Raising a lower bound with dressed operators: 7 electrons in 5 orbitals of CH₃O···H···BeH with H1 1.19 Å from O and 1.51 Å from Be

The reacting complex CH₃O···H···BeH, with H1 1.19 Å from O and 1.51 Å from Be, in a straight line. Its heavy atoms lie in the xy plane. We keep 7 electrons in 5 delocalized ROHF/6-31G orbitals of the doublet, named by their main parts, and freeze the other 16. Filled in the mean field: 1 = sp(O) + σ(O–H1–Be), 2 = sp(O) − σ(O–H1–Be), 3 = pz(O). Half filled: 4 = p(O) + sp(Be). Empty: 5 = σ*(O–H1–Be).

Let a_p and b_p remove an up and a down electron from orbital p, and E_pq = a_p†a_q + b_p†b_q. Then H = Σ h_pq E_pq + ½ Σ (pq|rs) (E_pq E_rs − δ_qr E_ps) is defined by these rounded integrals, with h_pq = h_qp and (pq|rs) = (qp|rs) = (rs|pq). Any others are set to zero. That can drop small repulsion integrals. With that and the rounding, this H is only a model of the active space. Energies are in millihartree.
h11 = −4480, h22 = −3588, h33 = −3970, h44 = −2720, h55 = −2347, h12 = −231, h14 = 382, h15 = −244, h24 = −679, h25 = −4, h45 = 749
(11|11) = 778, (11|22) = 579, (11|33) = 685, (11|44) = 446, (11|55) = 498, (22|22) = 552, (22|33) = 548, (22|44) = 428, (22|55) = 490, (33|33) = 760, (33|44) = 417, (33|55) = 423, (44|44) = 414, (44|55) = 433, (55|55) = 609
(12|12) = 116, (13|13) = 109, (14|14) = 57, (15|15) = 61, (23|23) = 32, (24|24) = 120, (25|25) = 95, (34|34) = 16, (35|35) = 12, (45|45) = 86
(11|12) = 63, (11|14) = −98, (11|15) = 72, (11|24) = 140, (11|25) = 11, (11|45) = −159, (22|12) = 37, (22|14) = −23, (22|24) = 91, (22|25) = 26, (22|45) = −111, (33|12) = 83, (33|14) = −79, (33|15) = 72, (33|24) = 164, (33|25) = −32, (33|45) = −155, (44|12) = −19, (44|14) = −28, (44|15) = 15, (44|24) = 15, (44|45) = −44, (55|12) = −82, (55|14) = −35, (55|15) = −43, (55|24) = −14, (55|25) = 119, (55|45) = −78
(12|14) = 23, (12|15) = 27, (12|24) = 68, (12|25) = −62, (12|45) = −16, (13|23) = 32, (13|34) = −16, (13|35) = 24, (14|15) = −38, (14|24) = −31, (14|45) = 38, (15|24) = 36, (15|25) = −51, (15|45) = −17, (23|34) = 12, (24|25) = −50, (24|45) = −75, (34|35) = −12

E₀ is the lowest energy of this finite-basis H for 7 electrons with total spin 1/2. ⟨H⟩ is linear in the moments γ_pq = ⟨E_pq⟩ and Γ(pq|rs) = ⟨E_pq E_rs⟩ − δ_qr γ_ps, the spin-free one- and two-electron reduced density matrices (RDMs). As H is real, we can take the state to be real, with γ_pq = γ_qp and Γ(pq|rs) = Γ(rs|pq) = Γ(qp|sr). Minimizing ⟨H⟩ over all values of the moments that meet a chosen set of necessary conditions is a semidefinite program, and gives a lower bound (the variational 2-RDM method, or bootstrap).

Our operators are the excitations E_pq, the triplet excitations M_pq = √6 b_p†a_q, the singlet pairs S_pq = b_q a_p + b_p a_q, the triplet pairs T_pq = √6 a_q a_p, the hole pairs S† and T†, and c_p = √2 a_p and c†. The square roots only clear fractions. Averaging a state over all directions of its spin leaves γ and Γ unchanged, so we always do so, for trial states too. Then γ and Γ determine the averages of our operators' products, through ⟨a_p†a_q⟩ = γ_pq/2, ⟨a_p†b_r†b_s a_q⟩ = [2Γ(pq|rs) + Γ(ps|rq)]/6 and ⟨a_p†a_r†a_s a_q⟩ = [Γ(pq|rs) − Γ(ps|rq)]/6, and the same with a and b exchanged.

The N-representability conditions that we impose are:
- Sum rules, two for the number of electrons and one for the total spin: Σ γ_pp = 7, Σ_r Γ(pq|rr) = 6γ_pq and Σ Γ(pq|qp) = −12.
- The square O†O has ⟨O†O⟩ ≥ 0 for every real combination O of the operators in a chosen basis, so that their moment matrix ⟨A†B⟩ is positive semidefinite. It has a block for each type of operator, and the constant 1 counts as type E. Complete blocks give the P (S, T), Q (S†, T†) and G (E, M) conditions.

For a cubic operator O, the three-body terms cancel in the anticommutator {O†, O} = O†O + OO†, which we take as its square. So ⟨{O†, O}⟩ ≥ 0 is one more condition on the same moments (Erdahl). Cubic operators in the basis get blocks of their own, with entries ⟨{A†, B}⟩. The blocks Ec and Ma hold the products E_pq c_r (spin 1/2) and M_pq a_r (spin 3/2), and if complete they give the T2 condition. Sc and Ta hold S_pq c_r (spin 1/2) and T_pq a_r (spin 3/2), and give T1. Not all are independent, as S_pq c_r + S_qr c_p + S_rp c_q = 0.

This H is small enough to diagonalize, so we do that first. To make a trial state, we take the main kets of the exact lowest state, and optimize and round their amplitudes. This trial state, which we don't normalize, gives an upper bound. In its kets, pq creates the singlet pair a_p†b_q† + a_q†b_p†, pp creates a_p†b_p†, and a lone p creates a_p†.
ψ = 1000|11 22 33 4⟩ − 59|11 33 55 4⟩ − 56|11 33 45 2⟩ − 36|11 33 44 5⟩ + 33|22 33 45 1⟩ − 30|12 33 55 4⟩ + 24|11 24 33 5⟩ − 23|22 33 55 4⟩ + 20|11 22 33 5⟩ + 20|15 33 44 2⟩ − 17|22 33 44 5⟩ + 15|11 33 44 2⟩ + 9|15 22 33 4⟩ − 7|11 22 44 5⟩ − 6|22 33 55 1⟩ − 5|11 22 55 4⟩ − 4|12 33 44 5⟩ − 4|24 33 55 1⟩
Its energy is U ≈ −15608.410, and its correlation energy, counted from its first ket, is 25. The orbitals hold 1.99, 1.98, 2.00, 1.00 and 0.03 electrons. By the gap we mean U minus the lower bound, and by a gain or loss a rise or fall of the lower bound. We also use E₀ to judge our progress and decide when to stop.

We start with every linear and quadratic operator in the basis. The bound is then −15610.321.

The solver's cost grows with the size of the moment matrix, so here we add dressed operators: fixed combinations of up to 7 terms, each of which takes only one row. To find candidates, we take the matrix that each cubic block would have if it were complete, as 1 − θ times its value at the minimizer plus θ times its value in ψ. We search it for small submatrices with a negative eigenvalue, and round the lowest eigenvectors of the most promising. There are three ways to use each: imposing only its own square, adding it to the basis as one operator, so that it can mix with the others in its block, and adding each of its terms separately. Each way includes the one before. At each step we try each candidate as one operator, and keep the one that gains most. Afterwards we compare the three ways for the winner and a random sample of the others. Choices are made before rounding, and ties or very near ties are broken arbitrarily. Gains, losses and computed bounds follow from the rounded gaps, so a very small gain or loss shows as zero. Moments, matrix entries, weights and other diagnostics are each rounded from unrounded values, so they can disagree in the last digits, or show as zero when small. Numbers are computed in floating point unless they are called proved. Proved bounds are rounded outwards, and the windows between them come from the printed numbers, as do percentages. By the minimizer we mean the optimal moments, taken near their analytic centre if they aren't unique.

The dual solution is a certificate: it writes ⟨H⟩ as the bound plus nonnegative terms, such as weighted squares. A term's slack is its value in ψ, so the slacks add up to the gap and show where the bound, or ψ, falls short. In a tight certificate, an operator's square can therefore have a large weight only if the operator nearly annihilates ψ. A certificate's split into squares isn't unique, so squares that we quote in different places can come from different splits.

Step 1. The gap is 1.911. We try 14 candidates, and show 5.
Slack in each block or other part of the certificate, leaving out any that rounds to zero: E 0.52, M 0.71, S 0.28, S† 0.38, T† 0.02.
The off-diagonal moments that lower the minimizer's energy most, relative to ψ, are Γ(25|25) = −0.129 (−0.116 in ψ; coefficient 95 in ⟨H⟩, counting every term with this moment), Γ(15|15) = −0.059 (−0.045 in ψ; coefficient 61 in ⟨H⟩) and Γ(15|25) = 0.062 (0.055 in ψ; coefficient −102 in ⟨H⟩).
The minimizer has Γ(45|54) = −0.003 (0.002 in ψ; coefficient 86 in ⟨H⟩) and γ55 = 0.0274 (0.0257 in ψ). For A = S45c2, B = S45c1, C = S55c4 and D = S22c4,
⟨{A†, A}⟩ = 4 − 2γ22 − 2γ44 − 2γ55 + Γ(22|44) + Γ(22|55) + 2Γ(44|55) + 2Γ(45|54) = 0.0358
⟨{A†, B}⟩ = −2γ12 + Γ(12|44) + Γ(12|55) = 0.0077, ⟨{B†, B}⟩ = 4 − 2γ11 − 2γ44 − 2γ55 + Γ(11|44) + Γ(11|55) + 2Γ(44|55) + 2Γ(45|54) = 0.046
⟨{A†, C}⟩ = 2γ25 + 2Γ(24|45) − 2Γ(25|55) = 0.283, ⟨{B†, C}⟩ = 2γ15 + 2Γ(14|45) − 2Γ(15|55) = −0.13, ⟨{C†, C}⟩ = 8 − 4γ44 − 8γ55 + 4Γ(44|55) + 4Γ(55|55) = 3.96
⟨{A†, D}⟩ = 2γ25 − 2Γ(22|25) − 2Γ(24|45) − 2Γ(25|44) = −0.282, ⟨{B†, D}⟩ = −2Γ(12|52) = 0.00, ⟨{C†, D}⟩ = 4Γ(25|25) = −0.52, ⟨{D†, D}⟩ = 8 − 8γ22 − 4γ44 + 4Γ(22|22) + 4Γ(22|44) = 3.95
So O = A − 0.3B − 0.07C + 0.06D has ⟨{O†, O}⟩ = −0.0056, against 0.0064 in ψ.
θ | O | ⟨{O†, O}⟩ | in ψ | gain from its square | as one operator | as separate terms
0.7 | M54a5 + 0.5 M52a5 − 0.4 M51a5 + 0.04 M24a5 − 0.03 M14a5 + 0.03 M44a5 − 0.03 M52a4 | −0.016 | 0.0021 | 0.337 | 0.337 | 0.358
0 | M54a5 + 0.7 M52a5 − 0.5 M51a5 + 0.05 M24a5 + 0.05 M44a5 | −0.014 | 0.011 | 0.164 | 0.164 | 0.177
0.7 | S45c2 − 0.9 S24c5 + 0.4 S14c5 − 0.4 S45c1 − 0.13 S55c4 − 0.1 S12c4 + 0.1 S22c4 | −0.036 | 0.0043 | 0.770 | 0.770 | 0.800
0.7 | S45c2 − 0.6 S24c5 − 0.6 S45c1 + 0.1 S22c4 − 0.1 S55c4 − 0.07 S12c4 | −0.024 | 0.0043 | 0.694 | 0.694 | 0.726
0 | S45c2 − 0.3 S45c1 − 0.07 S55c4 + 0.06 S22c4 | −0.0056 | 0.0064 | 0.180 | 0.180 | 0.205
We keep S45c2 − 0.9 S24c5 + 0.4 S14c5 − 0.4 S45c1 − 0.13 S55c4 − 0.1 S12c4 + 0.1 S22c4. To see why S45c2 and S22c4 go together, note that S45c2|11 33 45 2⟩ = S22c4|11 22 33 4⟩ and S45c2|11 24 33 5⟩ = −0.5 S22c4|11 22 33 4⟩. In ψ, |11 33 45 2⟩, |11 24 33 5⟩ and |11 22 33 4⟩ have amplitudes −56, 24 and 1000, so they cancel in S45c2 + 0.068 S22c4. Its square averages to 0.026 in ψ, against 0.047 for S45c2 alone.

Step 2. The gap is 1.141. We try 13 candidates, and show 4.
Terms with most slack, taking at most one from each block: the square of M25 − 0.99 M15 + 0.85 M14 − 0.28 M55 + … with weight 72 has 0.29; the square of S25† − 0.39 S44† + 0.25 S14† − 0.14 S15† + … with weight 152 has 0.29; the square of S45c2 − 0.9 S24c5 + 0.4 S14c5 − 0.4 S45c1 + … with weight 36 has 0.15.
θ | O | ⟨{O†, O}⟩ | in ψ | gain from its square | as one operator | as separate terms
0 | E45c2 − 0.2 E45c1 + 0.14 E45c5 − 0.13 E42c2 + 0.05 E25c5 + 0.05 E41c2 | −0.0025 | 0.0043 | 0.038 | 0.038 | 0.042
0.7 | M42a5 + 0.6 M11a5 − 0.6 M41a5 + 0.4 M22a5 − 0.2 M12a5 + 0.02 M42a4 − 0.02 M44a5 | −0.014 | 0.0011 | 0.411 | 0.411 | 0.415
0.7 | S55c2 + 0.4 S44c2 − 0.4 S55c1 + 0.3 S45c2 − 0.04 S55c4 + 0.02 S22c4 + 0.01 S11c2 | −0.014 | 0.0011 | 0.276 | 0.321 | 0.397
0.7 | S55c2 − 0.5 S55c1 + 0.4 S44c2 + 0.2 S45c2 − 0.03 S55c4 | −0.012 | 0.0015 | 0.228 | 0.286 | 0.360
We keep M42a5 + 0.6 M11a5 − 0.6 M41a5 + 0.4 M22a5 − 0.2 M12a5 + 0.02 M42a4 − 0.02 M44a5. Since M12a5 puts an electron into the nearly full sp(O) + σ(O–H1–Be), and its adjoint puts an electron into the nearly full sp(O) − σ(O–H1–Be), both nearly annihilate ψ, and its square averages to only 0.031 there.

Step 3. The gap is 0.730. We try 7 candidates, and show 5.
The minimizer has Γ(45|45) = −0.0018 (0.0000 in ψ; coefficient 86 in ⟨H⟩) and γ55 = 0.0263 (0.0257 in ψ). For A = S55c2, B = S44c2, C = S55c1 and D = S15c4,
⟨{A†, A}⟩ = 8 − 4γ22 − 8γ55 + 4Γ(22|55) + 4Γ(55|55) = 0.0154
⟨{A†, B}⟩ = 4Γ(45|45) = −0.0073, ⟨{B†, B}⟩ = 8 − 4γ22 − 8γ44 + 4Γ(22|44) + 4Γ(44|44) = 0.0075
⟨{A†, C}⟩ = −4γ12 + 4Γ(12|55) = 0.0201, ⟨{B†, C}⟩ = 0, ⟨{C†, C}⟩ = 8 − 4γ11 − 8γ55 + 4Γ(11|55) + 4Γ(55|55) = 0.035
⟨{A†, D}⟩ = 2Γ(15|42) = 0.0055, ⟨{B†, D}⟩ = −2Γ(12|54) − 2Γ(14|52) = 0.0055, ⟨{C†, D}⟩ = 2γ45 + 2Γ(14|51) − 2Γ(45|55) = 0.005, ⟨{D†, D}⟩ = 4 − 2γ11 − 2γ44 − 2γ55 + Γ(11|44) + 2Γ(11|55) + 2Γ(15|51) + Γ(44|55) = 0.025
So O = A + 0.9B − 0.5C − 0.3D has ⟨{O†, O}⟩ = −0.0055, against 0.0064 in ψ.
θ | O | ⟨{O†, O}⟩ | in ψ | gain from its square | as one operator | as separate terms
0 | S55c1 − S55c2 − 0.7 S44c2 + 0.5 S44c1 − 0.4 S44c5 + 0.03 S22c1 + 0.03 S55c4 | −0.015 | 0.0038 | 0.059 | 0.115 | 0.159
0.7 | S55c2 − 0.9 S55c1 + 0.5 S44c2 − 0.4 S44c1 + 0.3 S44c5 − 0.03 S22c1 − 0.02 S55c4 | −0.012 | 0.0026 | 0.066 | 0.136 | 0.159
0.7 | S55c2 − 0.9 S55c1 + 0.4 S44c2 − 0.3 S44c1 − 0.03 S22c1 − 0.02 S55c4 | −0.0081 | 0.0023 | 0.056 | 0.112 | 0.140
0 | S55c2 + 0.9 S44c2 − 0.6 S55c1 − 0.4 S44c1 + 0.3 S44c5 | −0.0084 | 0.0070 | 0.022 | 0.085 | 0.112
0 | S55c2 + 0.9 S44c2 − 0.5 S55c1 − 0.3 S15c4 | −0.0055 | 0.0064 | 0.014 | 0.077 | 0.107
We keep S55c2 − 0.9 S55c1 + 0.5 S44c2 − 0.4 S44c1 + 0.3 S44c5 − 0.03 S22c1 − 0.02 S55c4. Note that S55c1|11 33 55 4⟩ = S22c1|11 22 33 4⟩. These kets have amplitudes −59 and 1000 in ψ, so they cancel in S55c1 + 0.059 S22c1. Its square averages to 0.0066 in ψ, against 0.034 for S55c1 alone.

Step 4. The gap is 0.594. We try 6 candidates, and show 5.
Terms with most slack: the square of S45c2 − 0.9 S24c5 + 0.4 S14c5 − 0.4 S45c1 + … with weight 43 has 0.17; the square of M15 − 0.97 M14 − 0.52 M25 + 0.43 M11 + … with weight 68 has 0.11.
For A = E34c3 and B = E33c4,
⟨{A†, A}⟩ = 2γ33 − Γ(33|33) + Γ(33|44) + 2Γ(34|43) = 1.999579
⟨{A†, B}⟩ = −γ33 − Γ(33|33) = −3.999262, ⟨{B†, B}⟩ = 2γ33 + 2Γ(33|33) = 7.99852
So O = A + 0.5B has ⟨{O†, O}⟩ = −0.000053, against 0 in ψ.
θ | O | ⟨{O†, O}⟩ | in ψ | gain from its square | as one operator | as separate terms
0 | E34c3 + 0.5 E33c4 | −0.000053 | 0 | 0.001 | 0.001 | 0.001
0 | S44c5 + 0.9 S55c2 − 0.8 S55c1 + 0.5 S25c4 + 0.5 S45c1 − 0.04 S22c1 + 0.04 S22c4 | −0.0058 | 0.0042 | 0.030 | 0.039 | 0.091
0 | S55c1 − 0.9 S55c2 − 0.8 S25c4 − 0.7 S44c5 − 0.5 S45c1 + 0.05 S22c1 | −0.0032 | 0.0059 | 0.011 | 0.035 | 0.051
0 | S12c5 − S22c5 + S25c4 − 0.7 S44c2 − 0.04 S55c4 | −0.0018 | 0.0049 | 0.006 | 0.010 | 0.014
0 | S25c4 − 0.6 S15c4 + 0.54 S12c5 + 0.4 S44c5 − 0.2 S11c5 | −0.00023 | 0.0011 | 0.001 | 0.045 | 0.055
We keep S25c4 − 0.6 S15c4 + 0.54 S12c5 + 0.4 S44c5 − 0.2 S11c5. Since S11c5 takes an electron from the nearly empty σ*(O–H1–Be), and its adjoint puts an electron into the nearly full sp(O) + σ(O–H1–Be), both nearly annihilate ψ, and its square averages to only 0.075 there.

Step 5. The gap is 0.549. We try 5 candidates.
For A = E32c3 and B = E33c2,
⟨{A†, A}⟩ = 2γ33 + Γ(22|33) + 2Γ(23|32) − Γ(33|33) = 1.99953
⟨{A†, B}⟩ = −γ33 − Γ(33|33) = −3.99926, ⟨{B†, B}⟩ = 2γ33 + 2Γ(33|33) = 7.99851
So O = A + 0.5B has ⟨{O†, O}⟩ = −0.00010, against 0 in ψ.
θ | O | ⟨{O†, O}⟩ | in ψ | gain from its square | as one operator | as separate terms
0 | E32c3 + 0.5 E33c2 | −0.00010 | 0 | 0.001 | 0.001 | 0.001
0 | E34c3 + 0.5 E33c4 | −0.000087 | 0 | 0.001 | 0.001 | 0.001
0 | S55c1 − S55c2 − 0.8 S44c5 − 0.06 S24c1 + 0.03 S22c1 − 0.03 S22c4 + 0.02 S55c4 | −0.0047 | 0.0023 | 0.015 | 0.042 | 0.091
0 | S55c1 − S55c2 − 0.6 S44c5 − 0.05 S24c1 + 0.03 S22c1 − 0.03 S22c4 | −0.0029 | 0.0043 | 0.004 | 0.027 | 0.075
0.7 | S55c1 − 0.24 S55c2 + 0.07 S14c5 + 0.054 S22c1 + 0.022 S11c2 + 0.008 S11c4 + 0.006 S33c1 | −0.00062 | 0.00021 | 0.002 | 0.024 | 0.164
We keep S55c1 − S55c2 − 0.8 S44c5 − 0.06 S24c1 + 0.03 S22c1 − 0.03 S22c4 + 0.02 S55c4. Note that S44c5|11 33 44 5⟩ = S22c4|11 22 33 4⟩. These kets have amplitudes −36 and 1000 in ψ, so they cancel in S44c5 + 0.036 S22c4. Its square averages to 0.0065 in ψ, against 0.012 for S44c5 alone.

Step 6. The gap is 0.507. We try 4 candidates.
For A = E32c3 and B = E33c2,
⟨{A†, A}⟩ = 2γ33 + Γ(22|33) + 2Γ(23|32) − Γ(33|33) = 1.99939
⟨{A†, B}⟩ = −γ33 − Γ(33|33) = −3.99908, ⟨{B†, B}⟩ = 2γ33 + 2Γ(33|33) = 7.99816
So O = A + 0.5B has ⟨{O†, O}⟩ = −0.00015, against 0 in ψ.
θ | O | ⟨{O†, O}⟩ | in ψ | gain from its square | as one operator | as separate terms
0 | E32c3 + 0.5 E33c2 | −0.00015 | 0 | 0.003 | 0.003 | 0.003
0 | E34c3 + 0.5 E33c4 | −0.00010 | 0 | 0.001 | 0.001 | 0.001
0 | E35c3 + 0.5 E33c5 | −0.000078 | 0 | 0.001 | 0.001 | 0.001
0 | S55c2 + 0.5 S44c5 − 0.4 S45c2 − 0.4 S55c1 − 0.3 S14c5 − 0.04 S14c2 + 0.02 S11c2 | −0.0010 | 0.0020 | 0.004 | 0.032 | 0.118
We keep S55c2 + 0.5 S44c5 − 0.4 S45c2 − 0.4 S55c1 − 0.3 S14c5 − 0.04 S14c2 + 0.02 S11c2.

Step 7. The gap is 0.475. We try 5 candidates, and show 4.
For A = E34c3 and B = E33c4,
⟨{A†, A}⟩ = 2γ33 − Γ(33|33) + Γ(33|44) + 2Γ(34|43) = 1.99939
⟨{A†, B}⟩ = −γ33 − Γ(33|33) = −3.99901, ⟨{B†, B}⟩ = 2γ33 + 2Γ(33|33) = 7.99801
So O = A + 0.5B has ⟨{O†, O}⟩ = −0.00012, against 0 in ψ.
θ | O | ⟨{O†, O}⟩ | in ψ | gain from its square | as one operator | as separate terms
0 | E32c3 + 0.5 E33c2 | −0.00014 | 0 | 0.002 | 0.002 | 0.002
0 | E34c3 + 0.5 E33c4 | −0.00012 | 0 | 0.001 | 0.001 | 0.001
0 | M54a5 + 0.42 M52a5 − 0.37 M51a5 + 0.04 M24a5 + 0.03 M44a5 − 0.03 M52a4 − 0.026 M14a5 | −0.00010 | 0.0018 | 0.000 | 0.000 | 0.004
0 | S12c5 − 0.9 S22c5 + 0.6 S25c4 + 0.2 S45c1 − 0.11 S11c5 + 0.1 S33c5 − 0.03 S55c4 | −0.00045 | 0.0016 | 0.001 | 0.061 | 0.080
We keep S12c5 − 0.9 S22c5 + 0.6 S25c4 + 0.2 S45c1 − 0.11 S11c5 + 0.1 S33c5 − 0.03 S55c4.

Step 8. The gap is 0.414. We try 4 candidates.
Slack by part: E 0.056, M 0.098, S† 0.051, T† 0.001, Ma 0.019, Sc 0.189.
Terms with most slack: the square of S45c2 − 0.87 S24c5 − 0.51 S55c1 + 0.51 S55c2 + … with weight 35 has 0.14; the square of M15 − 0.84 M14 − 0.77 M25 − 0.34 M24 + … with weight 76 has 0.10; the square of E25 − 0.63 E15 + 0.32 E45 − 0.27 E24 + … with weight 276 has 0.034.
The minimizer has Γ(35|53) = −0.0261 (−0.0256 in ψ; coefficient 12 in ⟨H⟩). For A = E35c3 and B = E33c5,
⟨{A†, A}⟩ = 2γ33 − Γ(33|33) + Γ(33|55) + 2Γ(35|53) = 1.99945
⟨{A†, B}⟩ = −γ33 − Γ(33|33) = −3.99911, ⟨{B†, B}⟩ = 2γ33 + 2Γ(33|33) = 7.99821
So O = A + 0.5B has ⟨{O†, O}⟩ = −0.00011, against 0 in ψ.
θ | O | ⟨{O†, O}⟩ | in ψ | gain from its square | as one operator | as separate terms
0 | E32c3 + 0.5 E33c2 | −0.00012 | 0 | 0.003 | 0.003 | 0.003
0 | E34c3 + 0.5 E33c4 | −0.00015 | 0 | 0.003 | 0.003 | 0.003
0 | E35c3 + 0.5 E33c5 | −0.00011 | 0 | 0.005 | 0.005 | 0.005
0 | S24c5 − 0.9 S45c2 − 0.45 S14c5 + 0.4 S45c1 + 0.13 S55c4 − 0.108 S22c4 + 0.09 S12c4 | −0.00014 | 0.0038 | 0.000 | 0.037 | 0.050
We keep S24c5 − 0.9 S45c2 − 0.45 S14c5 + 0.4 S45c1 + 0.13 S55c4 − 0.108 S22c4 + 0.09 S12c4.

Step 9. The gap is 0.377. We try 3 candidates.
For A = E32c3 and B = E33c2,
⟨{A†, A}⟩ = 2γ33 + Γ(22|33) + 2Γ(23|32) − Γ(33|33) = 1.99936
⟨{A†, B}⟩ = −γ33 − Γ(33|33) = −3.99901, ⟨{B†, B}⟩ = 2γ33 + 2Γ(33|33) = 7.99803
So O = A + 0.5B has ⟨{O†, O}⟩ = −0.00014, against 0 in ψ.
θ | O | ⟨{O†, O}⟩ | in ψ | gain from its square | as one operator | as separate terms
0 | E32c3 + 0.5 E33c2 | −0.00014 | 0 | 0.003 | 0.003 | 0.003
0 | E34c3 + 0.5 E33c4 | −0.00016 | 0 | 0.003 | 0.003 | 0.003
0 | E35c3 + 0.5 E33c5 | −0.000095 | 0 | 0.005 | 0.005 | 0.005
We keep E35c3 + 0.5 E33c5. Note that (E35c3)†|11 22 33 4⟩ = −0.5 (E33c5)†|11 22 33 4⟩. So this ket of ψ is annihilated by the adjoint of E35c3 + 0.5 E33c5. Its square averages to 0 in ψ, against 2.0 for E35c3 alone.

With 9 dressed operators, the bound is −15608.782 and the gap is 0.372. We stop here, because our limited search finds no candidate that gains much, though a wider one might. The operators' squares alone would leave a gap of 0.629, and their separate terms (31 operators) would leave 0.283.
For comparison, a greedy search with up to 9 plain operators picks these, with the gap after each: S12c4, S22c4, S45c1, S45c2 and S55c4 → 1.300; S24c5 → 1.185; S14c5 and S55c2 → 0.984; S44c2 → 0.814.

Completing every cubic block would leave a gap of 0.047.

The sum-of-squares certificate for the conditions that we chose, rounded to rational numbers and verified in exact arithmetic, proves E₀ ≥ −15608.783. These are some of its main squares:
weight | operator | slack
308 | E25 − 0.45 E15 − 0.27 E24 + 0.25 E45 + … | 0.035
249 | S15† − 0.61 S14† + 0.56 S24† + 0.14 S11† + … | 0.003
136 | M15 − 0.46 M14 − 0.21 M25 − 0.19 M24 + … | 0.052
86 | S22† + 0.56 S44† + 0.12 S24† − 0.06 S45† + … | 0.004
52 | M25 + 0.57 M14 + 0.24 M24 + 0.13 M22 + … | 0.038
33 | S24c5 − 0.95 S45c2 + 0.58 S55c1 − 0.53 S14c5 + … | 0.106

With the trial state, we have proved −15608.783 ≤ E₀ ≤ −15608.410, a window of 0.373, or 1.5% of ψ's correlation energy. Our earlier diagonalization gave E₀ ≈ −15608.449, so the lower bound is off by 0.334 and the upper by 0.039.